Temple's bound by hand for the lowest Pᵉ level of charges −2, −1, +8 with masses 4, 1, 36

Particles 1, 2 and 3 have charges −2, −1, +8 and masses 4, 1, 36, and move in continuous space. With ħ = 1,
H = p₁²/8 + p₂²/2 + p₃²/72 − 16/r₁ − 8/r₂ + 2/r₁₂,
where r₁ and r₂ are measured from particle 3 and p₃ = −p₁ − p₂.
The Pᵉ sector has L = 1 and even parity. It has no s orbitals, so its continuum starts at E∞ = −115.2, the 2p energy of the pair (1, 3), whose reduced mass is 3.6. Enclose its lowest level E₁ with a single exponential, relative to the binding energy B = E∞ − E₁.

Bounds are rounded outwards (lower ones down, upper ones up). Gaps and the final percentages come from the printed numbers.

Removing the recoil. Particle 3's kinetic energy and a share of particle 1's attraction form a hydrogenic problem, with no s wave in this sector, so p₃²/72 − 1.6/r₁ ≥ −36 × 1.6²/8. That leaves an atom with a fixed centre:
H ≥ H′ = p₁²/8 + p₂²/2 − 14.4/r₁ − 8/r₂ + 2/r₁₂ − 11.52

The next level. Removing the positive term 2/r₁₂ lowers the first levels to −123.2 (2p2p), −118.7555… (2p3p) and −117.2 (2p4p). On 2p2p and 2p3p, r₁₂ has the matrix D ≈ [0.63215, −0.21945; −0.21945, 1.5657], and by Cauchy–Schwarz 1/r₁₂ is at least the operator that is D⁻¹ on them and 0 elsewhere (Bazley's projection). Adding 2D⁻¹ to their energies gives [−119.8744, 0.4661; 0.4661, −117.4128], with eigenvalues −119.960 and −117.328. 2p4p and the higher states stay put, so, rounding down, E₂ ≥ −117.33. With no level in between, (H − E₁)(H + 117.33) ≥ 0, which is Temple's E₁ ≥ ⟨H⟩ − σ²/(−117.33 − ⟨H⟩) for a state with ⟨H⟩ < −117.33 and variance σ².

An uncorrelated function. Take φ = A exp(−28.8r₁ − 2.8r₂), with wⱼ = xⱼ + iyⱼ, A = w₁z₂ − z₁w₂ and θᵢ the angle at particle i:
Hφ/φ ≈ −119.228889 − 101/(45r₂) + 2/r₁₂ − 2.24 cos θ₃.
Here ⟨1/r₂⟩ = 1.4, ⟨1/r₁₂⟩ ≈ 1.387312 and ⟨cos θ₃⟩ = 0, so ⟨H⟩ ≈ −119.228889 − 3.142222 + 2.774624 = −119.596487, which rounds up to −119.59648. Also ⟨1/r₁₂²⟩ ≈ 2.546914, ⟨1/r₂²⟩ = 196/75, ⟨1/(r₂r₁₂)⟩ ≈ 2.556658, ⟨cos² θ₃⟩ = 0.2 and ⟨cos θ₃/r₁₂⟩ ≈ 0.04266818. The covariances of 1/r₂, 1/r₁₂ and cos θ₃ are
[0.6533, 0.6144, 0; 0.6144, 0.6223, 0.04267; 0, 0.04267, 0.2000].
Weighted by the coefficients in Hφ/φ, the diagonal gives 3.2910 + 2.4892 + 1.0035 and the cross terms −5.8983, so σ² ≈ 0.8854. Subtracting 0.8854/2.26648 gives −119.9872 ≤ E₁ ≤ −119.59648.

A correlated function. Take φ = A exp(−28.8r₁ − 2.8r₂ − 0.2r₁₂):
Hφ/φ ≈ −119.2538889 − 101/(45r₂) + 2.5/r₁₂ − 1.44 cos θ₁ − 0.56 cos θ₂ − 2.24 cos θ₃.
Here ⟨1/r₂⟩ ≈ 1.4989657, ⟨1/r₁₂⟩ ≈ 1.4855202, ⟨cos θ₁⟩ ≈ 0.096216683, ⟨cos θ₂⟩ ≈ 0.98965731 and ⟨cos θ₃⟩ ≈ 0.0068726202, so ⟨H⟩ ≈ −119.2538889 − 3.3643452 + 3.7138005 − 0.1385520 − 0.5542081 − 0.0153947 = −119.6125884, which rounds up to −119.61258. The covariances of 1/r₂, 1/r₁₂, cos θ₁, cos θ₂ and cos θ₃ are
[0.74725, 0.70000, 0.048611, −0.012908, −8.9637e-5; 0.70000, 0.71242, −0.0012070, −0.012415, 0.048611; 0.048611, −0.0012070, 0.19871, −8.6217e-4, −0.19583; −0.012908, −0.012415, −8.6217e-4, 5.9021e-4, −8.9637e-4; −8.9637e-5, 0.048611, −0.19583, −8.9637e-4, 0.20010].
Weighted by the coefficients in Hφ/φ, the diagonal gives 3.76429 + 4.45263 + 0.41205 + 0.00019 + 1.00402 and the cross terms −9.34265, so σ² ≈ 0.2905. Subtracting 0.2905/2.28258 gives −119.7399 ≤ E₁ ≤ −119.61258.

For scale, a separate calculation with 111 Hylleraas terms gives −119.6154899 ≤ E₁ ≤ −119.6154839, whose upper end gives B ≈ 4.42. These are several choices of exp(−αr₁ − βr₂ + γr₁₂), some tuned on a coarse grid:
choice | α, β, γ | E₁ ≤ | σ² | E₁ ≥ | gap/B
hydrogenic | 28.8, 3.8918…, 0 | −119.1579 | 5.59 | −122.22 | 0.69
tuned for ⟨H⟩ at γ = 0 | 28.8, 3, 0 | −119.6060 | 0.9125 | −120.0070 | 0.091
tuned for Temple at γ = 0 | 28.8, 2.8, 0 | −119.59648 | 0.8854 | −119.9872 | 0.088
tuned for ⟨H⟩ | 28.8, 2.8, −0.15 | −119.61329 | 0.320 | −119.7535 | 0.032
tuned for Temple | 28.8, 2.8, −0.2 | −119.61258 | 0.2905 | −119.7399 | 0.029
exact cusps | 28.8, 3.8918…, 0.8 | −119.4491 | 15.42 | −126.73 | 1.6

One more term, ψ = (1 + t f) A exp(−28.8r₁ − 2.8r₂ − 0.2r₁₂), with t chosen for the lower bound:
f | t | E₁ ≤ | σ² | E₁ ≥ | gap/B
r₁₂² | −0.019 | −119.6104 | 0.280 | −119.7332 | 0.028
r₁r₂ cos θ₃ | 0.052 | −119.61282 | 0.25952 | −119.7266 | 0.026
r₂ | 0.073 | −119.6135 | 0.2785 | −119.7355 | 0.028
r₂² | 0.22 | −119.5725 | 0.3147 | −119.7129 | 0.032
The table leaves out f = r₁₂, (r₁ − r₂)², r₁r₂, r₁ and (r₁₂ − r₂), each of which removes under 3% of the lower bound's error. For f = r₂², in Lehmann's form, E₁ ≥ −117.33 + ‖(H + 117.33)ψ‖²/⟨ψ|H + 117.33|ψ⟩ ≈ −117.33 − (5.5007 + 8.7339t + 4.5044t²)/(2.2826 + 3.8981t + 1.3654t²), which at t = 0.22 is at least −119.7129.

Measured from −119.6154839, that function's upper bound is 0.97% of B higher and its lower bound 2.2% lower, against 81% without repulsion. Bazley's small matrix itself gives E₁ ≥ −119.96, which is 7.8% lower.